A particle in a convex hexagon

The vertices are A(0, 0), B(1, 0), C(3, 1), D(3, 2), E(2, 2) and F(0, 1). Bound the lowest eigenvalue λ of the continuum −∇² with hard walls.

Bounds are rounded outwards (lower ones down, upper ones up), and mean energies are rounded up. Gaps and errors come from the printed bounds.

Each side has a linear function d that vanishes on it, and a point's distance from it is d/|∇d|.

side | function | length | value at (3/2, 1) | length/distance
AB | d₁ = y | 1 | 1 | 1
BC | d₂ = 2y + 1 − x | √5 | 3/2 | 10/3
CD | d₃ = 3 − x | 1 | 3/2 | 2/3
DE | d₄ = 2 − y | 1 | 1 | 1
EF | d₅ = x + 2 − 2y | √5 | 3/2 | 10/3
FA | d₆ = x | 1 | 3/2 | 2/3

The area is S = 4, the perimeter P = 8.4721, and the last column adds up to Q = 10.000. As d₂ + d₅ = 3, the inradius is R ≤ 3/(√5 + √5) ≤ 0.6709. With j = 2.4048255… the first zero of J₀, the classical inequalities for convex regions give:

name | inequality | bound
Hersch | λ ≥ (π/2R)² | 5.481
Makai | λ ≥ (πP/4S)² | 2.767
Faber–Krahn | λ ≥ πj²/S | 4.542
Pólya–Szegő | λ ≤ j²Q/2S | 7.229
Pólya | λ ≤ (πP/2S)² | 11.07

Next, |∇ψ|² = (1/5)(∂xψ − 2∂yψ)² + (1/5)(2∂xψ + ∂yψ)². The longest chords in these directions are (3/5)×(1, −2) (between E and (13/5, 4/5)) and (3/2)×(2, 1) (between D and (0, 1/2)). On a chord t×v, the squared derivative along v costs at least π²/t², so λ ≥ π²(5/9 + 4/45) ≥ 6.360.

Barta's bound is the infimum of −∇²φ/φ for a positive φ. With φ = d₁^0.2 d₂^0.8 d₃^0.5 d₄^0.2 d₅^0.8 d₆^0.5 that ratio is

0.16/d₁² + 0.8/d₂² + 0.25/d₃² + 0.16/d₄² + 0.8/d₅² + 0.25/d₆² − 0.64/(d₁d₂) + 0.08/(d₁d₄) + 0.64/(d₁d₅) − 0.8/(d₂d₃) + 0.64/(d₂d₄) + 6.4/(d₂d₅) + 0.8/(d₂d₆) + 0.8/(d₃d₅) + 0.5/(d₃d₆) − 0.64/(d₄d₅) − 0.8/(d₅d₆).

Exact Bernstein coefficients on 10 triangles show it to be at least 4.39. At (1.5, 1), where d = (1, 1.5, 1.5, 1, 1.5, 1.5), it is 4.400. This bound is below Hersch's.

Crouzeix–Raviart elements prove λ₂ ≥ 9.82, so Temple's bound is mean − variance/(9.82 − mean). The trial states are d₁d₂d₃d₄d₅d₆ times a polynomial. The mean energy and variance below belong to the polynomial that is best for Temple, and Rayleigh's upper bound has its own.

degree | terms | mean | variance | Temple | Rayleigh | gap/Rayleigh | time
0 | 1 | 6.789 | 14.839 | 1.893 | 6.789 | 72% | 9 ms
1 | 3 | 6.789 | 14.839 | 1.893 | 6.789 | 72% | 10 ms
2 | 6 | 6.7661 | 10.75 | 3.246 | 6.674 | 51% | 10 ms
4 | 15 | 6.806 | 7.656 | 4.265 | 6.630 | 36% | 20 ms
6 | 28 | 6.78026 | 5.983 | 4.811 | 6.619 | 27% | 30 ms
8 | 45 | 6.753 | 5.132 | 5.079 | 6.6138 | 23% | 40 ms

Lehmann–Goerisch with 691 quintic finite-element functions gives 6.609359 ≤ λ ≤ 6.609364. Measured from the latter, Temple's error at degree 8 is about 340 times Rayleigh's. At E, with 153.4°, ψ grows as r^1.17, but these polynomials as r².